Cutting planes from counting electrons and coupling spins: 8 electrons in 6 orbitals of selenium dioxide with its Se–O3 bond stretched to 2.90 Å

Selenium dioxide (O₂Se, SMILES O=[Se]=O, with its heavy atoms numbered from the left), with its Se–O3 bond stretched from 1.57 to 2.90 Å. It lies in the xy plane. Bond lengths in Å: O1–Se 1.57. We keep 8 electrons in 6 localized RHF/def2-SVP orbitals, and freeze the other 42. Filled in the mean field: 1 = p(Se), 2 = s(Se), 3 = πz(O1–Se), 4 = pz(O3). Empty: 5 = πz*(O1–Se), 6 = p(O3).

H = Σ h_pq E_pq + ½ Σ (pq|rs)(E_pq E_rs − δ_qr E_ps), where E_pq = a_p†a_q + b_p†b_q, and a and b annihilate up and down electrons. Our bounds are for this finite model, defined by these rounded integrals, with h_pq = h_qp, (pq|rs) = (qp|rs) = (rs|pq) and all others zero. Repulsion integrals under 2 were replaced by their mean field. All energies are in millihartree.
h11 = −2633, h22 = −3078, h33 = −2568, h44 = −2445, h55 = −2430, h66 = −2488, h12 = −72, h16 = −4, h26 = −42, h34 = −1, h35 = 125, h45 = 2
(11|11) = 421, (11|22) = 429, (11|33) = 309, (11|44) = 212, (11|55) = 339, (11|66) = 235, (22|22) = 514, (22|33) = 316, (22|44) = 189, (22|55) = 375, (22|66) = 210, (33|33) = 512, (33|44) = 151, (33|55) = 442, (33|66) = 167, (44|44) = 798, (44|55) = 163, (44|66) = 698, (55|55) = 430, (55|66) = 180, (66|66) = 754
(12|12) = 93, (13|13) = 9, (14|14) = 2, (15|15) = 16, (16|16) = 33, (23|23) = 26, (25|25) = 62, (26|26) = 7, (35|35) = 147, (46|46) = 38
(11|16) = 42, (11|26) = 13, (11|35) = −52, (11|45) = −3, (22|12) = −4, (22|16) = 51, (22|26) = 22, (22|35) = −79, (22|45) = −4, (33|12) = −2, (33|16) = 35, (33|26) = 10, (33|34) = −3, (33|35) = 118, (33|45) = −6, (44|12) = 40, (44|16) = −99, (44|26) = −17, (44|35) = −15, (44|45) = 19, (55|12) = −3, (55|16) = 38, (55|26) = 13, (55|35) = 48, (55|45) = −5, (66|12) = 43, (66|16) = −105, (66|26) = −18, (66|35) = −17, (66|45) = 16
(12|16) = −9, (12|26) = 18, (13|15) = −11, (13|36) = 2, (13|56) = −3, (14|46) = −7, (15|36) = −3, (15|56) = 4, (16|26) = 7, (16|35) = −8, (16|45) = −4, (23|25) = −39, (23|56) = −3, (24|25) = −2, (24|46) = −2, (25|36) = −2, (25|56) = 4, (26|35) = −4, (34|35) = −3

How far can a lower bound on the energy E of the lowest singlet be raised by linear inequalities that can be derived by hand, with no new matrix conditions? The variational 2-RDM (two-electron reduced density matrix) lower bound, or bootstrap, is a semidefinite program. Its unknowns are the one- and two-body moments (expectation values), and it minimizes ⟨H⟩ under conditions that the true state meets. The moments that it finds, the minimizer, need not be those of any state. They can be taken real, and averaged over spin rotations and the changes of orbitals' signs that leave H unchanged. We start with the sum rules ⟨N⟩ = 8, ⟨E_pq N⟩ = 8⟨E_pq⟩ and ⟨S²⟩ = 0, and with ⟨O†O⟩ ≥ 0 for every O that removes two electrons (the P condition), adds two (Q) or moves one (G). At each step we try several further conditions, and keep the cheapest that gains at least two thirds as much as the best.

For orbital 1, say, α1 = a1†a1, β1 = b1†b1, α1′ = 1 − α1, n1 = E11, m1 = 2 − n1, q1 = n1 − 1, S1 is its spin, and z1 and s1 project on zero and single occupation. A configuration lists the number of electrons in each orbital. The upper bound comes from a trial state, here the lowest singlet eigenvector, at −13139.121. Its main configurations, with their weights rounded down, are 122111 72.3%, 222110 11.8%, 121121 10.8%, 222200 1.8%, 221120 1.6%, 022112 0.46%. Numbers are computed in floating point unless they are called proved. Proved bounds are rounded outwards. Unproved energies and gains can be off by 1 in their last digit, as we round them so that they add up. Working uses the printed numbers, an expectation value given without working uses the unrounded moments, and a 0 may be a small number rounded.

Step 1. P, Q and G give −13149.516, which leaves a gap of 10.395. We show a few of the moments, rounded, in units of 10⁻⁴. We mostly pick ones that differ a lot from the trial state's, or that a test below depends on.
moment | meaning | trial state | minimizer
q5 | excess electrons in πz*(O1–Se) | 1014 | −1061
s5 | πz*(O1–Se) singly occupied | 8477 | 6875
z3 | πz(O1–Se) empty | 13 | 256
m3q5 | holes in πz(O1–Se) times excess electrons in πz*(O1–Se) | 1279 | 1697
q1q4 | excess electrons in p(Se) times excess electrons in pz(O3) | 171 | 1411
E41² | a pair from p(Se) to pz(O3) | 13 | 290
E53² | a pair from πz(O1–Se) to πz*(O1–Se) | −114 | −1458
Against the trial state, the minimizer changes the terms of H that move no electrons by −5.68. Among the others, it saves most on moving a pair from πz(O1–Se) to πz*(O1–Se) (−19.76).

To find the numbered tests, we scan thousands of simple inequalities at the minimizer, and pick a few that it breaks, favouring short ones with a large estimated gain. For contrast, we sometimes add one that it meets.

(1) X = m3 − q5, or 3 less the electrons in πz(O1–Se) and πz*(O1–Se), takes integer values, so X² ≥ X.
⟨X⟩ = ⟨m3 − q5⟩ = 1730 − (−1061) = 2791
⟨X²⟩ = ⟨1 + m3 + 2 z3 − s5 − 2 m3q5⟩ = 10000 + 1730 + 2(256) − 6875 − 2(1697) = 1973
⟨½X(X − 1)⟩ = ½(1973) − ½(2791) = −409, which is impossible. The trial state gives 2.4.

(2) An orbital that is empty or doubly occupied acts as a spin ½ (Anderson's pseudospin), which adding a pair flips. W = ¼[(n1 − 1)(n4 − 1) + (E14² + E41²)] is a product of the pseudospins of p(Se) and pz(O3). It is ¼ or −¾ if neither is singly occupied, and otherwise 0. So W ≤ ¼(1 − s4).
⟨¼(1 − s4) − W⟩ = ⟨¼ − ¼ s4 − ¼ q1q4 − ½ E41²⟩ = 2500 − ¼(8757) − ¼(1411) − ½(290) = −187, which is impossible. The trial state gives 18.9.

(3) W = S3·S4 − S1·S3 vanishes unless πz(O1–Se) has an unpaired electron. If only orbital 4 has one too, W ≥ −¾, and if only 1 has, W ≥ −¼. If both have, W is 0 in the quartet and ±½√3 in the doublets. So, rounding down, W ≥ −⅞ s3.
⟨⅞ s3 + S3·S4 − S1·S3⟩ = ⅞(1218) + (−1136) − 272 ≈ −342, which is impossible. The trial state gives 82. Mixing in 342/424 ≈ 81% of the trial state would repair it, so alone it can close at most that much of the gap.

A triangle inequality says that the probabilities of an occupation pattern on three spin orbitals and of its opposite have a nonnegative sum.
A condition's cost is its number of Lagrange multipliers: one for an equation or inequality, and r(r + 1)/2 for each spin block with r rows, which makes 2034 for P, Q and G. Its gain is the rise in the bound when we add it and solve again.
condition | cost | gain
(1) alone | 1 | 2.029
(2) alone | 1 | 0.508
(3) alone | 1 | 0.083
(1), (2) and (3) | 3 | 2.853
(1) for every choice of orbitals | 15 | 2.405
(2) for every choice of orbitals | 30 | 0.508
(3) for every choice of orbitals | 120 | 0.083
all triangle inequalities | 440 | 0.143
We keep (1) alone, and the gap falls to 8.366.

Step 2.
moment | meaning | trial state | minimizer
q5 | excess electrons in πz*(O1–Se) | 1014 | −1052
s1 | p(Se) singly occupied | 8371 | 6494
s4 | pz(O3) singly occupied | 9728 | 8274
q1q6 | excess electrons in p(Se) times excess electrons in p(O3) | −1574 | −2976
E53² | a pair from πz(O1–Se) to πz*(O1–Se) | −114 | −1446

(4) Let T = S2 + S3 + S4, the spin of s(Se), πz(O1–Se) and pz(O3), and X = s4 − s2 − s3. If just 4 is singly occupied, X = 1 and a spin is left over, so T² ≥ ¾. Otherwise X ≤ 0. So T² ≥ ¾X.
⟨T² − ¾X⟩ = ⟨(3/2) s2 + (3/2) s3 + 2 S2·S3 + 2 S2·S4 + 2 S3·S4⟩ = (3/2)(5) + (3/2)(981) + 2(0) + 2(−4) + 2(−701) = 69, so it holds. The trial state gives 374.

(5) The spin of p(Se) can't pair fully with pz(O3) and p(O3) at once. They have spin j ≤ 1, and its product with a spin ½ is at least −(j + 1)/2. So S1·(S4 + S6) ≥ −s1.
⟨s1 + S1·S4 + S1·S6⟩ = 6494 + (−2399) + (−4217) = −122, which is impossible. The trial state gives 60. So alone it can close at most 122/182 ≈ 67% of the gap.

(6) X = q1 + q6, the electrons in p(Se) and p(O3) less 2, takes integer values, so X² ≥ X.
⟨X⟩ = ⟨q1 + q6⟩ = 2823 + (−1450) = 1373
⟨X²⟩ = ⟨2 − s1 − s6 + 2 q1q6⟩ = 20000 − 6494 − 7139 + 2(−2976) = 415
⟨½X(X − 1)⟩ = ½(415) − ½(1373) = −479, which is impossible. The trial state gives 27.3.

(7) W = 8 S1·S6 + 5 S1·S4 vanishes unless p(Se) has an unpaired electron. If only orbital 6 has one too, W ≥ −6, and if only 4 has, W ≥ −15/4. If both have, W is 13/4 in the quartet and −27/4 or ¼ in the doublets. So W ≥ −(27/4) s1.
⟨(27/4) s1 + 8 S1·S6 + 5 S1·S4⟩ = (27/4)(6494) + 8(−4217) + 5(−2399) = −1896.5, which is impossible. The trial state gives 807. So alone it can close at most 1896.5/2703.5 ≈ 70% of the gap.

condition | cost | gain
(5) alone | 1 | 0.146
(6) alone | 1 | 0.376
(7) alone | 1 | 0.487
(2) alone | 1 | 0.816
(6) for every choice of orbitals | 15 | 0.376
(2) for every choice of orbitals | 30 | 0.816
(4) for every choice of orbitals | 60 | 0.000
(5) for every choice of orbitals | 60 | 0.146
(7) for every choice of orbitals | 120 | 0.487
all triangle inequalities | 440 | 0.095
The last addition has raised the gain of (2) from 0.508 to 0.816. We keep (2) alone, and the gap falls to 7.550.

Step 3.
moment | meaning | trial state | minimizer
q5 | excess electrons in πz*(O1–Se) | 1014 | −771
s5 | πz*(O1–Se) singly occupied | 8477 | 6933
S1·S4 | spin correlation of p(Se) and pz(O3) | −3596 | −2256
S4·S5 | spin correlation of pz(O3) and πz*(O1–Se) | −4976 | −4667
E53² | a pair from πz(O1–Se) to πz*(O1–Se) | −114 | −1307

(8) W = 3 S4·S5 − 5 S1·S5 vanishes unless πz*(O1–Se) has an unpaired electron. If only orbital 4 has one too, W ≥ −9/4, and if only 1 has, W ≥ −5/4. If both have, W is −½ in the quartet and −3 or 4 in the doublets. So W ≥ −3 s5.
⟨3 s5 + 3 S4·S5 − 5 S1·S5⟩ = 3(6933) + 3(−4667) − 5(1560) = −1002, which is impossible. The trial state gives 1644. So alone it can close at most 1002/2646 ≈ 38% of the gap.

condition | cost | gain
(8) alone | 1 | 0.145
(7) alone | 1 | 0.357
(8) for every choice of orbitals | 120 | 0.170
(7) for every choice of orbitals | 120 | 0.357
We keep (7) alone, and the gap falls to 7.193.

Step 4.
moment | meaning | trial state | minimizer
q1 | excess electrons in p(Se) | 1526 | 2895
q5 | excess electrons in πz*(O1–Se) | 1014 | −1249
s4 | pz(O3) singly occupied | 9728 | 8184
q1q6 | excess electrons in p(Se) times excess electrons in p(O3) | −1574 | −2360
E53² | a pair from πz(O1–Se) to πz*(O1–Se) | −114 | −1572
Against the trial state, the minimizer changes the terms of H that move no electrons by +3.87. Among the others, it saves most on moving a pair from πz(O1–Se) to πz*(O1–Se) (−21.43).

(9) X = q1 + 2 m2 + q6 takes integer values, so X² ≥ X.
⟨X⟩ = ⟨q1 + 2 m2 + q6⟩ = 2895 + 2(24) + (−1224) = 1719
⟨X²⟩ = ⟨2 + 4 m2 − s1 + 8 z2 − s6 + 4 q1m2 + 2 q1q6 + 4 m2q6⟩ = 20000 + 4(24) − 6992 + 8(9) − 7639 + 4(19) + 2(−2360) + 4(9) = 929
⟨½X(X − 1)⟩ = ½(929) − ½(1719) = −395, which is impossible. The trial state gives 61.

condition | cost | gain
(9) alone | 1 | 0.175
(8) alone | 1 | 0.000
(9) for every choice of orbitals | 60 | 0.175
(8) for every choice of orbitals | 120 | 0.000
The last addition has cut the gain of (8) for every choice of orbitals from 0.170 to 0.000. We keep (9) alone, and the gap falls to 7.018.

Step 5.
moment | meaning | trial state | minimizer
q1 | excess electrons in p(Se) | 1526 | 2837
q5 | excess electrons in πz*(O1–Se) | 1014 | −1168
s4 | pz(O3) singly occupied | 9728 | 8271
q1q6 | excess electrons in p(Se) times excess electrons in p(O3) | −1574 | −2097
E53² | a pair from πz(O1–Se) to πz*(O1–Se) | −114 | −1529

(10) X = q1 + q6 − 2 m2 takes integer values, so X² ≥ X.
⟨X⟩ = ⟨q1 + q6 − 2 m2⟩ = 2837 + (−1235) − 2(29) = 1544
⟨X²⟩ = ⟨2 + 4 m2 − s1 + 8 z2 − s6 − 4 q1m2 + 2 q1q6 − 4 m2q6⟩ = 20000 + 4(29) − 6983 + 8(11) − 7520 − 4(24) + 2(−2097) − 4(14) = 1355
⟨½X(X − 1)⟩ = ½(1355) − ½(1544) = −94.5, which is impossible. The trial state gives 36. So alone it can close at most 94.5/130.5 ≈ 72% of the gap.

(11) X = α1 + β3′ + α4 + α6 − β5 − 1 takes integer values, so X(X − 1) ≥ 0.
⟨½X(X − 1)⟩ = ⟨1 − α1 − β3′ − α4 + 2 β5 − α6 + α1β3′ + α1α4 − α1β5 + α1α6 + β3′α4 − β3′β5 + β3′α6 − α4β5 + α4α6 − β5α6⟩ = 10000 − 6419 − 744 − 5541 + 2(4416) − 4382 + 564 + 2905 − 2049 + 955 + 112 − 711 + 372 − 3423 + 2517 − 2997 = −9, which is impossible. The trial state gives 2.3. So alone it can close at most 9/11.3 ≈ 80% of the gap.

condition | cost | gain
(10) alone | 1 | 0.050
(11) alone | 1 | 0.103
(8) alone | 1 | 0.000
(10) for every choice of orbitals | 60 | 0.050
(8) for every choice of orbitals | 120 | 0.000
all triangle inequalities | 440 | 0.001
We keep (11) alone, and the gap falls to 6.915.

Erdahl's T1 condition is ⟨O†O + OO†⟩ ≥ 0 for any sum O of products of three annihilators. The three-body terms cancel. T2 is like T1, but for products of a creator followed by two annihilators. T2′ extends T2 by letting each of its two squares add its own single annihilators, on any of the same orbitals, to O.
These five additions cost 5, and close 33% of the gap. Leaving out each addition in turn would lose 0.000, 0.467, 0.486, 0.191 and 0.103. So (1) could now be dropped. For comparison, P, Q and G would leave 3.680 with all of T1 at a cost of 2695, or 4.693 with all of T2′ at a cost of 30201. On top of all of T2′, our inequalities would still gain 2.472, so it doesn't imply them all.

For the conditions that we kept, the Lagrange multipliers write H as a constant plus terms with nonnegative expectation values (a sum-of-squares certificate, too long to print). Rounding them and the trial state, checking in exact arithmetic and rounding the result outwards proves −13146.036 ≤ E ≤ −13139.120.
Evaluating the certificate in the trial state shows where the remaining gap is, rounded so as to add up: 1.066 in P, 1.128 in Q, 4.279 in G, 0.066 in (2), 0.299 in (7), 0.044 in (9) and 0.033 in (11). The other condition has under 0.001.